Two-mode Rabi model with a cross-Kerr term: bounds on ⟨b†b⟩

A doublet (σz = ±1, σ₊ = σ₋† = |↑⟩⟨↓|) couples to untruncated oscillators a and b. In units of a's quantum,
H = a†a + b†b + 0.5σz + 0.05a†a b†b + 0.2(ab + a†b†)(σ₊ + σ₋).
Enclose ⟨b†b⟩ in the lowest of the states that H connects to |0,0,↑⟩ (no quanta in a, none in b).

Bounds are rounded outwards (lower ones down, upper ones up), and pivots are rounded down. Widths come from the printed numbers.

abσ₋ annihilates |0,0,↑⟩, and a†b†σ₋ and a†b†σ₊ alternately generate |0,0,↑⟩, |1,1,↓⟩, |2,2,↑⟩, |3,3,↓⟩, |4,4,↑⟩, …. In this chain d(n) = ⟨n|H|n⟩ and β(n) = ⟨n−1|H|n⟩², counting sites from 0.
|2j,2j,↑⟩: d(2j) = 2j + 2j + 0.5 + 0.05(2j)² = 0.2j² + 4j + 0.5, β(2j) = 0.04(2j)².
|2j+1,2j+1,↓⟩: d(2j+1) = (2j+1) + (2j+1) − 0.5 + 0.05(2j+1)² = 0.2j² + 4.2j + 1.55, β(2j+1) = 0.04(2j+1)².
Thus d = 0.5, 1.55, 4.7, 5.95, 9.3, 10.75, 14.3, 15.95, … and β = 0, 0.04, 0.16, 0.36, 0.64, 1, 1.44, 1.96, ….

The lowest state is a trial state for H + εb†b, whose lowest level therefore obeys E(ε) ≤ E(0) + ε⟨b†b⟩. So E(0) is needed from above, and E(±ε) from below. The state ψ = (100, −19, 2) has Σψ² = 10365 and Σdψ² = 5000 + 559.55 + 18.8 = 5578.35, and the links subtract 2(1900√0.04 + 38√0.16) ≥ 790.4, so ⟨H⟩ ≤ (5578.35 − 790.4)/10365 ≤ 0.462. Its own value of b†b, (361 + 8)/10365 ≈ 0.0356, is no bound.

For ε = 0.05, d(2j) = 0.2j² + 4.1j + 0.5 and d(2j+1) = 0.2j² + 4.3j + 1.6. For any weight q > 0, a link can lower the energy by at most qψ(n)² + (β/q)ψ(n−1)², by a completed square. So H ≥ diag R, with R(n) = d(n) − q(n) − β(n+1)/q(n+1) and q(0) = 0. The weights q(2j) = 1.6(2j) and q(2j+1) = 1.6(2j+1) give
R(2j) = 0.2j² + 4.1j + 0.5 − 1.6(2j) − 0.025(2j+1) = 0.2j² + 0.85j + 0.475,
R(2j+1) = 0.2j² + 4.3j + 1.6 − 1.6(2j+1) − 0.025(2j+2) = 0.2j² + 1.05j − 0.05.
Beyond site 3, R(n) ≥ R(5) = 2.85 ≥ x = 0.4635, so there the pivots of H − x, eliminated inwards by p(n) = d(n) − x − β(n+1)/p(n+1), are at least q(n). From q(4) = 6.4, rounding down:
p(3): 5.6365 − 0.64/6.4 → 5.5365
p(2): 4.3365 − 0.36/5.5365 → 4.2714
p(1): 1.1365 − 0.16/4.2714 → 1.099
p(0): 0.0365 − 0.04/1.099 → 0.0001
All are positive, so E(0.05) ≥ 0.4635.

For ε = −0.05, d(2j) = 0.2j² + 3.9j + 0.5 and d(2j+1) = 0.2j² + 4.1j + 1.5. The same q gives R(2j) = 0.2j² + 0.65j + 0.475 and R(2j+1) = 0.2j² + 0.85j − 0.15. Beyond site 3, R(n) ≥ R(5) = 2.35 ≥ x = 0.4599, and from q(4) = 6.4:
p(3): 5.3401 − 0.64/6.4 → 5.2401
p(2): 4.1401 − 0.36/5.2401 → 4.0713
p(1): 1.0401 − 0.16/4.0713 → 1.0008
p(0): 0.0401 − 0.04/1.0008 → 0.0001
So E(−0.05) ≥ 0.4599.

Hence ⟨b†b⟩ ≥ (0.4635 − 0.462)/0.05 = 0.03 and ⟨b†b⟩ ≤ (0.462 − 0.4599)/0.05 = 0.042. With more digits in the energies, and ⟨b†b⟩ ≈ 0.0357 as the scale:
last site kept | ε | lower | upper | width/⟨b†b⟩
1 | ±0.1 | 0.015 | 0.057 | 1.2
1 | ±0.01 | −0.14 | 0.21 | 9.8
1 | ±0.001 | −1.68 | 1.75 | 96
3 | ±0.1 | 0.0326 | 0.0393 | 0.19
3 | ±0.01 | 0.03531 | 0.03604 | 0.020
3 | ±0.001 | 0.03524 | 0.03610 | 0.024
5 | ±0.1 | 0.0326 | 0.0393 | 0.19
5 | ±0.01 | 0.03534 | 0.03600 | 0.018
5 | ±0.001 | 0.035638 | 0.035705 | 0.0019

The curvature −E″(0) ≈ 0.065 adds about 0.065|ε| to the width at small ε, while errors in the energies are divided by |ε|. From the row with last site 5 and ε = ±0.001, 0.035638 ≤ ⟨b†b⟩ ≤ 0.035705.